Bounds on the magnetization curve of the spin-1/2 Heisenberg antiferromagnet on the honeycomb lattice with third-neighbour bonds, J = (1, 3/4)

Spins 1/2 sit on the infinite honeycomb lattice with third-neighbour bonds. Its 2D cell has two sites (A1, A2), and A2(−1,0) is A2 shifted by (−1,0) cells. Each cell's six bonds form two symmetry classes:
class 1, J₁ = 1: A1–A2, A1–A2(−1,0), A1–A2(0,−1) (first neighbours, making a connected net)
class 2, J₂ = 3/4: A1–A2(1,−1), A1–A2(−1,1), A1–A2(−1,−1) (third neighbours, making separate nets)
H = Σ J Sᵢ·Sⱼ − h Σ Sᶻᵢ counts each bond once, with ħ = 1. Bound the ground-state energy per site e at every h ≥ 0, and the field h* at which all spins become polarized.

Decimal bounds and ranges are rounded outwards (lower ends down, upper ends up). Gaps and the trial energy's size come from the rounded bounds.

Let c₁, c₂ be the mean of ⟨S·S⟩ over each class, and m that of ⟨Sᶻ⟩. Then e = (3/2)c₁ + (9/8)c₂ − hm. A piece with total spin T has Tᶻ ≤ T, so any rising line under its levels, plotted against T, is an operator inequality in Tᶻ. Averaged over the piece's symmetry copies, it holds for these means in any state. S₁, S₂, … are a piece's spins as listed, and a sum of spins shares its letter with its quantum number.

The bond A1–A2 has levels −3/4, 1/4 at T = 0, 1, so c₁ ≥ max[−3/4, 2m − 3/4].
The bond A1–A2(1,−1) likewise gives c₂ ≥ max[−3/4, 2m − 3/4].
(a) On the six-arm star {A1, A2, A2(−1,0), A2(0,−1), A2(1,−1), A2(−1,1), A2(−1,−1)}, K = S₂+…+S₇ and T = S₁+K give S₁·K = (1/2)T(T+1) − (1/2)K(K+1) − 3/8. Its lowest level for each T is −1, −3/2, −2, 3/2 at T = 1/2, 3/2, 5/2, 7/2, and Tᶻ averages to 7m. So
  3c₁ + 3c₂ ≥ max[−2, (49/2)m − 43/4].
(b) On the complete bipartite graph of 2 + 3 sites {A1, A1(1,0), A2, A2(0,−1), A2(1,−1)}, K = S₁+S₂, L = S₃+S₄+S₅ and T = K+L give K·L = (1/2)T(T+1) − (1/2)L(L+1) − (1/2)K(K+1). Its lowest level for each T is −5/2, −1, 3/2 at T = 1/2, 3/2, 5/2, and Tᶻ averages to 5m. So
  4c₁ + 2c₂ ≥ max[−5/2, (15/2)m − 13/4, (25/2)m − 19/4].

Minimizing e under these, with c₁ ≤ 1/4, c₂ ≤ 1/4 and |m| ≤ 1/2, gives a broken line:
h | optimal c₁, c₂ | optimal m | e ≥
0 to 3/4 | −7/12, −1/12 | 1/12 | −31/32 − (1/12)h
3/4 to 45/32 | −43/84, −13/84 | 5/42 | −211/224 − (5/42)h
45/32 to 57/16 | −77/276, −107/276 | 25/138 | −629/736 − (25/138)h
57/16 to 21/4 | −7/36, −7/36 | 5/18 | −49/96 − (5/18)h
above 21/4 | 1/4, 1/4 | 1/2 | 21/32 − (1/2)h
As e is concave in h, and its slope is at least −1/2, only the corners need proof, each by a positive combination of the inequalities:
  h = 0: e = (3/4)(c₁ + c₂) + (3/8)(2c₁ + c₂) ≥ −1/2 − 15/32 = −31/32
  h = 3/4: e = (3/8)(c₁ − 2m) + (9/8)(c₁ + c₂) ≥ −9/32 − 3/4 = −33/32
  h = 45/32: e = (3/4)(c₁ + c₂) + (3/32)(8c₁ + 4c₂ − 15m) ≥ −1/2 − 39/64 = −71/64
  h = 57/16: e = (3/8)(c₂ − 2m) + (3/16)(8c₁ + 4c₂ − 15m) ≥ −9/32 − 39/32 = −3/2
  h = 21/4: e = (3/2)(c₁ − 2m) + (9/8)(c₂ − 2m) ≥ −9/8 − 27/32 = −63/32

Trial states give upper bounds. In the cone state the spins have azimuth 0° at A1, 180° at A2 in every cell, and one polar angle θ. So e ≤ −(21/32) sin²θ + (21/32) cos²θ − (1/2)h cos θ, which is least at cos θ = (4/21)h, up to 1.
State 1 has A1 down and the rest up: c₁ = −1/4, c₂ = −1/4 and m = 0, so e ≤ −21/32.
State 2 has all spins up: c₁ = 1/4, c₂ = 1/4 and m = 1/2, so e ≤ 21/32 − (1/2)h.

The pieces are added one at a time below. Gaps are relative to 0.656, the size of the trial energy at h = 0. The last column is what the inequalities allow once e is at most the trial energy, before that is rounded.
h | e ≥ from bonds | with (a) | with (b) | e ≤ | gap | m over its saturated value
0 | −1.969 | −1.032 | −0.969 | −0.656 (state 1) | 48% | ≤ 0.48
1 | −1.969 | −1.084 | −1.062 | −0.703 (cone) | 55% | ≤ 0.60
2 | −1.969 | −1.292 | −1.217 | −0.846 (cone) | 57% | ≤ 0.70
3 | −1.969 | −1.500 | −1.399 | −1.084 (cone) | 48% | 0.07 to 0.79
4 | −1.969 | −1.709 | −1.622 | −1.418 (cone) | 31% | 0.23 to 0.89
5 | −1.969 | −1.917 | −1.900 | −1.846 (cone) | 8.2% | 0.48 to 0.98

Above h = 21/4 the lower bound equals the polarized state's energy, so h* ≤ 21/4 = 5.25. The cone is lower than that state up to h = 21/4. So h* = 21/4 exactly.